A particle in a convex octagon

The vertices are A(3, 0), B(6, 1), C(8, 2), D(8, 3), E(6, 6), F(4, 6), G(0, 2) and H(0, 1). Bound the lowest eigenvalue λ of the continuum −∇² with hard walls.

Bounds are rounded outwards (lower ones down, upper ones up), and mean energies are rounded up. Gaps and errors come from the printed bounds.

Each side has a linear function d that vanishes on it, and a point's distance from it is d/|∇d|.

side | function | length | value at (5, 3) | length/distance
AB | d₁ = 3y + 3 − x | √10 | 7 | 10/7
BC | d₂ = 2y + 4 − x | √5 | 5 | 1
CD | d₃ = 8 − x | 1 | 3 | 1/3
DE | d₄ = 30 − 3x − 2y | √13 | 9 | 13/9
EF | d₅ = 6 − y | 2 | 3 | 2/3
FG | d₆ = x + 2 − y | 4√2 | 4 | 2
GH | d₇ = x | 1 | 5 | 1/5
HA | d₈ = x + 3y − 3 | √10 | 11 | 10/11

The area is S = 31, the perimeter P = 21.823, and the last column adds up to Q = 7.9821. As 5d₁ + 2d₄ + 11d₆ = 97, the inradius is R ≤ 97/(5√10 + 2√13 + 11√2) ≤ 2.515. With j = 2.4048255… the first zero of J₀, the classical inequalities for convex regions give:

name | inequality | bound
Hersch | λ ≥ (π/2R)² | 0.3900
Makai | λ ≥ (πP/4S)² | 0.3056
Faber–Krahn | λ ≥ πj²/S | 0.5860
Pólya–Szegő | λ ≤ j²Q/2S | 0.7446
Pólya | λ ≤ (πP/2S)² | 1.223

Next, |∇ψ|² = (1/45)(∂xψ − 3∂yψ)² + (7/40)(2∂xψ − ∂yψ)² + (5/72)(2∂xψ + 3∂yψ)². The longest chords in these directions are (17/10)×(1, −3) (between F and (57/10, 9/10)), (8/3)×(2, −1) (between C and (8/3, 14/3)) and (21/11)×(2, 3) (between E and (24/11, 3/11)). On a chord t×v, the squared derivative along v costs at least π²/t², so λ ≥ π²(20/2601 + 63/2560 + 605/31752) ≥ 0.5068.

Barta's bound is the infimum of −∇²φ/φ for a positive φ. With φ = d₁^0.4 d₂^0.6 d₃^0.2 d₄^0.8 d₅^0.4 d₆^0.7 d₇^0.4 d₈^0.4 that ratio is

2.4/d₁² + 1.2/d₂² + 0.16/d₃² + 2.08/d₄² + 0.24/d₅² + 0.42/d₆² + 0.24/d₇² + 2.4/d₈² − 3.36/(d₁d₂) − 0.16/(d₁d₃) + 1.92/(d₁d₄) + 0.96/(d₁d₅) + 2.24/(d₁d₆) + 0.32/(d₁d₇) − 2.56/(d₁d₈) − 0.24/(d₂d₃) + 0.96/(d₂d₄) + 0.96/(d₂d₅) + 2.52/(d₂d₆) + 0.48/(d₂d₇) − 2.4/(d₂d₈) − 0.96/(d₃d₄) + 0.28/(d₃d₆) + 0.16/(d₃d₇) + 0.16/(d₃d₈) − 1.28/(d₄d₅) + 1.12/(d₄d₆) + 1.92/(d₄d₇) + 5.76/(d₄d₈) − 0.56/(d₅d₆) + 0.96/(d₅d₈) − 0.56/(d₆d₇) + 1.12/(d₆d₈) − 0.32/(d₇d₈).

Exact Bernstein coefficients on 15 triangles show it to be at least 0.479. At (4.7, 3.1), where d = (7.6, 5.5, 3.3, 9.7, 2.9, 3.6, 4.7, 11), it is 0.4803. This bound is below Faber–Krahn's.

Crouzeix–Raviart elements prove λ₂ ≥ 1.34, so Temple's bound is mean − variance/(1.34 − mean). The trial states are d₁d₂d₃d₄d₅d₆d₇d₈ times a polynomial. The mean energy and variance below belong to the polynomial that is best for Temple, and Rayleigh's upper bound has its own.

degree | terms | mean | variance | Temple | Rayleigh | gap/Rayleigh | time
0 | 1 | 0.81476 | 0.317696 | 0.2099 | 0.81476 | 74% | 10 ms
1 | 3 | 0.7889 | 0.3067 | 0.2323 | 0.7612 | 69% | 20 ms
2 | 6 | 0.75931 | 0.28263 | 0.2725 | 0.7132 | 62% | 10 ms
4 | 15 | 0.7584 | 0.23786 | 0.3494 | 0.6894 | 49% | 20 ms
6 | 28 | 0.7544 | 0.20884 | 0.3977 | 0.6814 | 42% | 40 ms
8 | 45 | 0.7479 | 0.18495 | 0.4355 | 0.6784 | 36% | 90 ms

Lehmann–Goerisch with 1116 quintic finite-element functions gives 0.6756436 ≤ λ ≤ 0.6756443. Measured from the latter, Temple's error at degree 8 is about 87 times Rayleigh's. At B, with 171.9°, ψ grows as r^1.05, but these polynomials as r².